Intermediate Hamiltonians for a harmonic trap with a Gaussian dimple

In the continuum in three dimensions, H = −½∇² + V(r) (ħ = 1, unit mass), with V(r) = r²/2 − 20e^(−2r²). Bound the lowest level E with ℓ = 2 and with ℓ = 3, by splitting off a solvable harmonic Hamiltonian H₀ and projecting the rest on N functions. Errors, in brackets, are relative to the kinetic energy.

Bounds are rounded outwards (lower ones down, upper ones up). Errors come from the printed numbers.

Write H = H₀ + W with W > 0. By Cauchy–Schwarz, W ≥ Σ|i⟩(B⁻¹)ᵢⱼ⟨j| for any N functions, where Bᵢⱼ = ⟨i|1/W|j⟩. Bazley takes H₀'s lowest eigenstates, so the levels are bounded below by those of an N×N matrix, but capped at the first level of H₀ that is left out. Ritz's upper bound uses ⟨i|W|j⟩ in place of B⁻¹. Integrals and eigenvalues are enclosed in interval arithmetic, and errors are measured from the middle of a validated node count's interval. The tables give that matrix's lowest eigenvalue, the cap, and the resulting bounds.

For ℓ = 2, 2.116 < E < 2.117, with a kinetic energy near 4.97, and the next level is between 4.236 and 4.237, with a kinetic energy near 3.50. The base potential 0.5r² − 20.25 leaves W = 20.25 − 20e^(−2r²). H₀'s levels begin −67/4, −59/4 and −51/4, and its first two reduced radial functions are r³e^(−r²/2) and (1 − 2r²/7)r³e^(−r²/2). In the first, ⟨1/W⟩ ≈ 0.0506999, whose inverse 19.7239 replaces ⟨W⟩ = 81/4 − 20√3/81 ≈ 19.8223. For N = 2, with normalized functions, B ≈ [[0.0506999, 0.00172710], [0.00172710, 0.0517940]] and B⁻¹ ≈ [[19.7463, −0.658453], [−0.658453, 19.3292]].
N | matrix's lowest | cap | lower | Ritz | lower, next level
1 | 2.974 | −59/4 | −14.8 (340%) | 3.08 (19%) | −14.8 (544%)
2 | 2.758 | −51/4 | −12.8 (300%) | 2.92 (16%) | −12.8 (487%)
3 | 2.558 | −43/4 | −10.8 (260%) | 2.78 (13%) | −10.8 (430%)
4 | 2.384 | −8.75 | −8.8 (220%) | 2.66 (11%) | −8.8 (372%)
6 | 2.1456 | −4.75 | −4.75 (138%) | 2.45 (6.7%) | −4.75 (257%)
The cap sets the lower bound on E at N = 1, 2, 3, 4 and 6.

Lowering the base to 0.5r² − 23 makes W more nearly constant, but lowers the caps. In its lowest state, ⟨1/W⟩ ≈ 0.04445758, whose inverse 22.4934 replaces ⟨W⟩ = 23 − 20√3/81 ≈ 22.5723. For N = 2, with normalized functions, B ≈ [[0.04445758, 0.001271681], [0.001271681, 0.04523806]] and B⁻¹ ≈ [[22.5115, −0.632816], [−0.632816, 22.1231]].
N | matrix's lowest | cap | lower | Ritz | lower, next level
1 | 2.993 | −17.5 | −17.5 (395%) | 3.08 (19%) | −17.5 (621%)
2 | 2.793 | −15.5 | −15.5 (354%) | 2.92 (16%) | −15.5 (564%)
3 | 2.608 | −13.5 | −13.5 (314%) | 2.78 (13%) | −13.5 (507%)
4 | 2.448 | −11.5 | −11.5 (274%) | 2.66 (11%) | −11.5 (450%)
6 | 2.224 | −7.5 | −7.50 (193%) | 2.45 (6.7%) | −7.5 (335%)
The cap sets the lower bound on E at N = 1, 2, 3, 4 and 6.
The lowered base gives no better lower bound on E at any N up to 6.

For ℓ = 3, 4.2505 < E < 4.2506, with a kinetic energy near 2.86, and the next level is between 5.967 and 5.968, with a kinetic energy near 4.23. With the base 0.5r² − 20.25, H₀'s levels begin −63/4, −55/4 and −47/4, and its first two reduced radial functions are r⁴e^(−r²/2) and (1 − 2r²/9)r⁴e^(−r²/2). In the first, ⟨1/W⟩ ≈ 0.0497767, whose inverse 20.0897 replaces ⟨W⟩ = 81/4 − 20√3/243 ≈ 20.1074. For N = 2, with normalized functions, B ≈ [[0.04977671, 0.0005721819], [0.0005721819, 0.05025841]] and B⁻¹ ≈ [[20.0923, −0.228747], [−0.228747, 19.8998]].
N | matrix's lowest | cap | lower | Ritz | lower, next level
1 | 4.3397 | −55/4 | −13.8 (631%) | 4.36 (3.8%) | −13.8 (467%)
2 | 4.3138 | −47/4 | −11.8 (561%) | 4.336 (3.0%) | −11.8 (420%)
3 | 4.2933 | −9.75 | −9.8 (491%) | 4.318 (2.4%) | −9.8 (373%)
4 | 4.2772 | −7.75 | −7.8 (421%) | 4.303 (1.8%) | −7.8 (325%)
6 | 4.25702 | −3.75 | −3.75 (280%) | 4.280 (1.0%) | −3.75 (230%)
The cap sets the lower bound on E at N = 1, 2, 3, 4 and 6.

Lowering the base to 0.5r² − 23 makes W more nearly constant, but lowers the caps. In its lowest state, ⟨1/W⟩ ≈ 0.0437778, whose inverse 22.8426 replaces ⟨W⟩ = 23 − 20√3/243 ≈ 22.8574. For N = 2, with normalized functions, B ≈ [[0.0437778, 0.000433159], [0.000433159, 0.0441384]] and B⁻¹ ≈ [[22.8448, −0.224191], [−0.224191, 22.6582]].
N | matrix's lowest | cap | lower | Ritz | lower, next level
1 | 4.3426 | −16.5 | −16.5 (726%) | 4.36 (3.8%) | −16.5 (531%)
2 | 4.3175 | −14.5 | −14.5 (656%) | 4.336 (3.0%) | −14.5 (484%)
3 | 4.2975 | −12.5 | −12.5 (586%) | 4.318 (2.4%) | −12.5 (437%)
4 | 4.2817 | −10.5 | −10.5 (516%) | 4.303 (1.8%) | −10.5 (389%)
6 | 4.2614 | −6.5 | −6.5 (376%) | 4.280 (1.0%) | −6.5 (295%)
The cap sets the lower bound on E at N = 1, 2, 3, 4 and 6.
The lowered base gives no better lower bound on E at any N up to 6.